Vibrational levels v = 0 to 3 of ⁷Li¹²C⁻

The ³Σ⁻ state of ⁷Li¹²C⁻, not rotating and with electron spin ignored, is modelled in cm⁻¹ on the whole line by

H = −6.435 d²/dx² + V, V = 10650y² − 600y³ + 600y⁴ − 200y⁵, y = 1 − e⁻ˣ < 1.

Here x = 1.3(r − 2.015) for a bond length r in Å, and the reduced mass 4.4274 u gives the kinetic coefficient K = 6.435. V was fitted to B3LYP/def2-TZVPPD energies from 1.67 to 2.72 Å (rms error 5 cm⁻¹ about its unrounded minimum) and made to keep a single well outside that range; the rounded numbers define H.

Enclose the eigenvalues E₀ < … < E₃. Could a single Morse curve have these 4 levels? All claims are about this model, not about experiment.

Bounds, including derived ones and any figure marked "at least", are rounded outwards (lower ones down, upper ones up). Unless stated otherwise, widths and differences come from the printed numbers.

A lower bound on E₃ from a trial function needs one on E₄ first. The Morse curve M = 10450y² lies under V, since V − M ≈ 200y² − 600y³ + 600y⁴ − 200y⁵ is never negative for y ≤ 1 (Sturm's theorem). Its levels, 518.6357(v + ½) − 6.435(v + ½)², are lower bounds by the min–max principle: E₀ ≥ 257.7, E₁ ≥ 763.4, E₂ ≥ 1256.3, E₃ ≥ 1736.3 and E₄ ≥ 2203.5.

As trial functions take φ_v = exp(−(40.28 − v)x − 40.9e⁻ˣ) L_v^(80.56 − 2v)(81.8e⁻ˣ), with L a Laguerre polynomial. They are the eigenfunctions of a Morse curve close to 10765(y − 0.00293)², and their mean energies ε and variances σ² are rational. Kato's inequalities, ε − σ²/(β − ε) ≤ E_v ≤ ε + σ²/(ε − α) for E_(v−1) ≤ α < ε < β ≤ E_(v+1), pass each level's best bound so far to its neighbour. Going down, the first step is 1753.2361 − 140.70/(2203.5 − 1753.2361) for E₃. Going up from E₀ ≤ 260.384, the first step is 770.9413 + 44.34/510.5573 for E₁.

v | ε | σ² | lower | upper
0 | 260.3833 | 24.90 | 260.334 | 260.384
1 | 770.9413 | 44.34 | 770.852 | 771.029
2 | 1268.5714 | 60.026 | 1268.447 | 1268.693
3 | 1753.2361 | 140.70 | 1752.923 | 1753.527

Lehmann's method uses all functions at once: if (H − λ)(H − 2203.5) is negative on a j-dimensional space, at least j levels lie between λ and 2203.5, and as at most 4 lie below that, E_(4−j) > λ. Take exp(−(37.28 + k)x − 40.9e⁻ˣ) for k = 0, …, N − 1, which span φ₀ to φ₃ at N = 4. With Ritz values from above, the widths, in parts per million of the fundamental (510.6 cm⁻¹), are as follows. The first row is the table above, and the others are taken before rounding. Only the first row's time includes optimizing the exponents.

functions | E₀ | E₁ | E₂ | E₃ | time
one each | 98 | 350 | 480 | 1200 | 400 ms
N = 4 | 2.4 | 20 | 100 | 560 | 7 ms
N = 8 | <0.001 | 0.0011 | 0.015 | 0.52 | 9 ms
N = 12 | <0.001 | <0.001 | <0.001 | <0.001 | 10 ms

Combining the same 4 functions divides the width by 41 for E₀, and by 2.1 for E₃. For v = 1, ε is provably below E_v (by 0.0077), so the mean alone would have been a false upper bound. The best of these enclosures for ⁷Li¹²C⁻, rounded outwards, are:

v | E_v | E_v − 2E_(v−1) + E_(v−2)
0 | [260.34390, 260.34391] | –
1 | [770.94896, 770.94897] | –
2 | [1268.55226, 1268.55227] | [−13.00178, −13.00174]
3 | [1753.12171, 1753.12172] | [−13.03387, −13.03383]

A Morse spectrum has equal second differences, so these levels are not one. Extrapolating it from the lowest three gives 3E₂ − 3E₁ + E₀ for v = 3. That lies in [1753.15377, 1753.15384], and is too high by at least 0.032 cm⁻¹.

Gaps and ratios use the printed bounds unless stated. Intermediate decimals and uncertified values are each rounded from full precision.